Thermal magnetization of the spin-½ transverse-field Ising antiferromagnet on the honeycomb lattice at T = 4

The infinite honeycomb lattice has sites A and B in each cell (x,y). The bonds are A–B, A–B(−1,0), A–B(0,−1) and their translates, where a bare letter means cell 0. Each site has Pauli matrices X, Y, Z, and H is the sum of XᵢXⱼ over bonds and −(1/2) Zᵢ over sites. Bound ⟨Z₁⟩, where spin 1 is on A, in any equilibrium state at temperature T = 4 that has all of H's symmetries.

Bounds are rounded outwards (lower ones down, upper ones up), unless marked "about". Gaps come from the printed numbers.

In equilibrium no local operator a can lower the free energy, which gives the energy–entropy balance ⟨a†[H,a]⟩/T ≥ ⟨a†a⟩ ln(⟨a†a⟩/⟨aa†⟩). The right side is convex, and so at least its tangent (1 + t)⟨a†a⟩ − c⟨aa†⟩ whenever c ≥ eᵗ.

Number the nearby sites 2 = B, 3 = B(−1,0), 4 = B(0,−1), 5 = A(1,0), 6 = A(0,1). Then [H, X₁] = −iY₁ and [H, Z₁] = −2iY₁X₂ − 2iY₁X₃ − 2iY₁X₄, and so on. Symmetry, with complex conjugation, reduces the averages needed below to m₁ = ⟨Z₁⟩, m₂ = ⟨X₁X₂⟩, m₃ = ⟨Y₁Y₂⟩, m₄ = ⟨Z₁Z₂⟩, m₅ = ⟨Z₁X₂X₃⟩, m₆ = ⟨X₂X₃⟩ and m₇ = ⟨X₁X₂Z₃⟩. Each inequality is scaled to whole numbers.

For a lower bound:
a = X₁X₂ has ⟨a†a⟩ = 1, ⟨aa†⟩ = 1 and ⟨a†[H,a]⟩ = 2m₁, and with t = 0, c = 1 gives m₁ ≥ 0.
So m₁ ≥ 0.

For an upper bound:
a = X₂ − iY₂ + iY₁Z₂ + iZ₁Y₂ has ⟨a†a⟩ = 4 + 2m₂ + 2m₃ − 2m₄, ⟨aa†⟩ = 4 − 4m₁ + 2m₂ − 2m₃ + 2m₄ and ⟨a†[H,a]⟩ = 2 − 21m₂ + m₃ − 2m₄ + 4m₅ − 16m₆ + 8m₇, and with t = 1/4, c = 9/7 gives 18 − 144m₁ − 145m₂ − 135m₃ + 128m₄ + 28m₅ − 112m₆ + 56m₇ ≥ 0.
a = X₂ + X₁ − iY₁Z₂ − iZ₁Y₂ has ⟨a†a⟩ = 4 + 4m₂ − 4m₃ + 4m₄, ⟨aa†⟩ = 4 + 4m₂ + 4m₃ − 4m₄ and ⟨a†[H,a]⟩ = 8m₁ − 16m₂ − 16m₆, and with t = 1/4, c = 9/7 gives 1 + 14m₁ − 27m₂ + 71m₃ − 71m₄ − 28m₆ ≥ 0.
a = X₂ − iY₂ − X₁ + iY₁ has ⟨a†a⟩ = 4 + 4m₁ − 2m₂ − 2m₃, ⟨aa†⟩ = 4 − 4m₁ − 2m₂ − 2m₃ and ⟨a†[H,a]⟩ = 4 − 14m₂ − 2m₃ − 4m₄ − 8m₅, and with t = 1/2, c = 5/3 gives 10 − 76m₁ − 23m₂ − 5m₃ − 6m₄ − 12m₅ ≥ 0.
a = X₂ − iY₂ + X₁Z₂ has ⟨a†a⟩ = 3 + 2m₁ − 2m₂, ⟨aa†⟩ = 3 − 2m₁ + 2m₂ and ⟨a†[H,a]⟩ = 6 + 5m₁ − 13m₂ − m₃ + 4m₅ + 8m₆, and with t = 1, c = 11/4 gives 15 − 33m₁ + 25m₂ − m₃ + 4m₅ + 8m₆ ≥ 0.
a = X₁X₂ − iX₁Y₂ − iY₁X₂ − Y₁Y₂ has ⟨a†a⟩ = 4 + 8m₁ + 4m₄, ⟨aa†⟩ = 4 − 8m₁ + 4m₄ and ⟨a†[H,a]⟩ = 8 + 16m₁ − 20m₂ + 4m₃ + 8m₄ − 16m₇, and with t = 1, c = 11/4 gives 5 − 34m₁ − 5m₂ + m₃ + 5m₄ − 4m₇ ≥ 0.
Added with weights 2, 5, 19, 43, 45, these make 1101 − 4611m₁ − 12m₂ − 8m₃ + 12m₄ − 20m₆ − 68m₇ ≥ 0. As no m exceeds 1 in size, m₁ ≤ 407/1537, about 0.265.

Imposing this for every a on k connected sites, at 12 equally spaced t up to ±1.1, with stationarity and positive density matrices on k + 1 sites, is a semidefinite program. Gaps are relative to the last interval's midpoint, 0.123.
k | shapes of k sites | unknown averages | m₁ ≥ | m₁ ≤ | gap | time
1 | 1 | 4 | 0.049 | 0.254 | 167% | 0.07 s
2 | 1 | 12 | 0.080 | 0.180 | 81% | 0.1 s
3 | 1 | 74 | 0.095 | 0.151 | 46% | 1 s

At k = 3, the range is [−0.796, 0.796] without the balance inequalities, [0.095, 0.253] with only the negative t, [0.076, 0.151] with only the positive t, and [0.083, 0.156] with four t up to ±0.9. Leaving out stationarity gives [0.086, 0.156]. At other temperatures, with the t spaced to suit, it is [0.029, 0.034] at T = 16, [0.055, 0.070] at T = 8, [0.135, 0.310] at T = 2 and [0.135, 0.538] at T = 1.